Lehmann's bounds on three ³A₁ levels of LiHe₂⁵⁺ (isosceles triangle with apex angle 150°, R = 1 bohr)

Two electrons move in the continuum around fixed nuclei: He(1) and He(2) are each a distance R from Li, at an angle of 150°, where R = 1. In atomic units Ĥ = h₁ + h₂ + 1/r₁₂, with h = −∇²/2 − 2/r_He(1) − 3/r_Li − 2/r_He(2). Energies omit the nuclear repulsion, 2·6/1 + 4/1.9319 ≈ 14.071. The point group is C2v, with He(1) at (0, 0.97, −0.11), Li at (0, 0, 0.15) and He(2) at (0, −0.97, −0.11). In the sector ³A₁ (totally symmetric), the levels are E₀ ≤ E₁ ≤ …, with each multiplet counted once. Enclose the lowest few together.

Energy bounds are rounded outwards (lower ones and ρ down, upper ones up), and certified gaps are rounded up. Heights above E₀ and their percentages come from the printed bounds.

The states of h below −1.16 are counted by the eigenvalues above 1 of its Birman–Schwinger kernel. Expanding that in 1950 Sturmians, with a bound on the rest, shows that eigenvalue number 31 is at most 0.978, so there are only 30: 13×a₁ + 7×b₂ + 7×b₁ + 3×a₂. Gaussian orbitals |i⟩ approximate those, and 3×b₂ + 6×a₁ + 3×b₁ + a₂ more allow for correlation. Bounds on their residuals prove h ≥ Σ eᵢ|i⟩⟨i| − 1.16(1 − P), where P projects on all 43. These are the main ones used below, with their radius about the centre of charge, their mean inverse distance from each kind of centre (which shows where they sit) and their e:

orbital | √⟨r²⟩ | ⟨1/r_He(1)⟩ | ⟨1/r_Li⟩ | e
1a₁ | 0.593 | 1.06 | 2.94 | −8.577
2a₁ | 1.18 | 1.33 | 1.38 | −4.819
3a₁ | 1.3 | 0.82 | 1.06 | −3.860
4a₁ | 1.6 | 0.74 | 0.78 | −3.008
5a₁ | 2.0 | 0.55 | 0.63 | −2.289
6a₁ | 2.4 | 0.54 | 0.64 | −2.187
7a₁ | 2.7 | 0.48 | 0.58 | −1.992
8a₁ | 2.9 | 0.46 | 0.45 | −1.635

Without repulsion a configuration has its bare energy, the sum of its e. A state with an electron outside P is only known to lie above −8.577 − 1.16 = −9.737, a ceiling on every bound from these orbitals. Bazley's projection restores part of the repulsion: by Cauchy–Schwarz, 1/r₁₂ is at least the operator that is (Q r₁₂ Q)⁻¹ on a set Q of configurations and 0 elsewhere, so that replacement lowers every level.

Alone in Q, a configuration is lifted by 1/⟨r₁₂⟩, which is less than its true ⟨1/r₁₂⟩, while the others stay at their bare energies. The lowest few are:

sector | configuration | bare | ⟨r₁₂⟩ | bare + 1/⟨r₁₂⟩ | ⟨1/r₁₂⟩
³A₁ | 1a₁ 2a₁ | −8.577 − 4.819 = −13.396 | 1.279 | −12.61 | 0.892
³A₁ | 1a₁ 3a₁ | −8.577 − 3.860 = −12.437 | 1.335 | −11.69 | 0.879
³A₁ | 1a₁ 4a₁ | −8.577 − 3.008 = −11.585 | 1.649 | −10.98 | 0.703
³A₁ | 1a₁ 5a₁ | −8.577 − 2.289 = −10.866 | 1.930 | −10.35 | 0.607
³A₁ | 1a₁ 6a₁ | −8.577 − 2.187 = −10.764 | 2.356 | −10.34 | 0.522
³A₁ | 1a₁ 7a₁ | −8.577 − 1.992 = −10.569 | 2.526 | −10.17 | 0.497
³A₁ | 1a₁ 8a₁ | −8.577 − 1.635 = −10.212 | 2.728 | −9.85 | 0.438

That projection supplies a ρ ≤ Eₙ. Take the lowest n Ritz functions ψ of K correlated Gaussians, with upper bounds λ and residuals r = (Ĥ − λ)ψ. If their matrix of (Ĥ − x)(Ĥ − ρ) has k negative eigenvalues, then at least k levels lie between x and ρ, so Eₙ₋ₖ > x. That is Lehmann's bound. Even with half its kinetic energy, h is certified to stay above −13.7. So with T the electrons' kinetic energy and any s > 0, Ĥ + c ≥ (T + s)/2 for c = 27.4 + s/2. Dividing the product by Ĥ + c gives a weighted bound, in which (ρ + c)μ takes the place of ‖r‖² when x is near λ, for a certified μ ≥ 2⟨r|(T + s)⁻¹|r⟩. For comparison, "one by one" estimates the gap from applying that to single functions from the top down, each taking as its ρ the better of the result for the level above and Bazley's bound on it.

³A₁ has 19·18/2 (a₁⊗a₁) + 10·9/2 (b₂⊗b₂) + 10·9/2 (b₁⊗b₁) + 4·3/2 (a₂⊗a₂) = 267 configurations. With Q made from the lowest orbitals:

orbitals | size of Q | E₀ ≥ | E₁ ≥ | E₂ ≥ | E₃ ≥
3 | 1 | −12.615 | −12.437 | −11.585 | −10.866
6 | 6 | −12.610 | −11.678 | −10.975 | −10.866
9 | 9 | −12.605 | −11.674 | −10.975 | −10.866
13 | 21 | −12.592 | −11.668 | −10.972 | −10.569
30 | 123 | −12.582 | −11.641 | −10.952 | −10.331
36 | 175 | −12.569 | −11.636 | −10.931 | −10.330
43 | 267 | −12.538 | −11.605 | −10.922 | −10.309

Take n = 3, ρ = −10.309, s = 5 and c = 29.9. In brackets is each Ritz value's gap to its weighted lower bound, with both rounded outwards:

K | λ₀ | λ₁ | λ₂ | seconds
12 | −12.407 (4.104) | −11.464 (2.920) | −10.771 (3.069) | 0.2
24 | −12.491 (0.661) | −11.544 (1.517) | −10.873 (1.706) | 0.6
48 | −12.511 (0.118) | −11.585 (0.207) | −10.904 (0.409) | 1.6
96 | −12.516 (0.020) | −11.590 (0.036) | −10.909 (0.070) | 5.5
192 | −12.5172 (0.0027) | −11.5913 (0.0066) | −10.909 (0.013) | 20
384 | −12.51731 (0.00038) | −11.5915 (0.0011) | −10.9100 (0.0019) | 84

At K = 384, the certified gaps compare with the estimates from the matrix's diagonal alone:

level | ‖r‖²/(ρ − λ) | unweighted gap | μ(ρ + c)/(ρ − λ) | weighted gap | one by one
E₀ | 0.865/2.20831 ≈ 0.39 | 0.41 | 4.11×10⁻⁵·19.591/2.20831 ≈ 0.00036 | 0.00038 | 0.00081
E₁ | 0.589/1.2825 ≈ 0.46 | 0.48 | 6.80×10⁻⁵·19.591/1.2825 ≈ 0.0010 | 0.0011 | 0.0019
E₂ | 0.641/0.6010 ≈ 1.1 | 1.1 | 5.41×10⁻⁵·19.591/0.6010 ≈ 0.0018 | 0.0019 | 0.0018

level | leading configurations (uncertified) | best enclosure | height above E₀
E₀ | 1a₁ 2a₁ 99% | [−12.51769, −12.51731] | —
E₁ | 1a₁ 3a₁ 98% | [−11.5926, −11.5915] | [0.92471, 0.92619] (±0.080%)
E₂ | 1a₁ 4a₁ 97% | [−10.9119, −10.9100] | [1.60541, 1.60769] (±0.071%)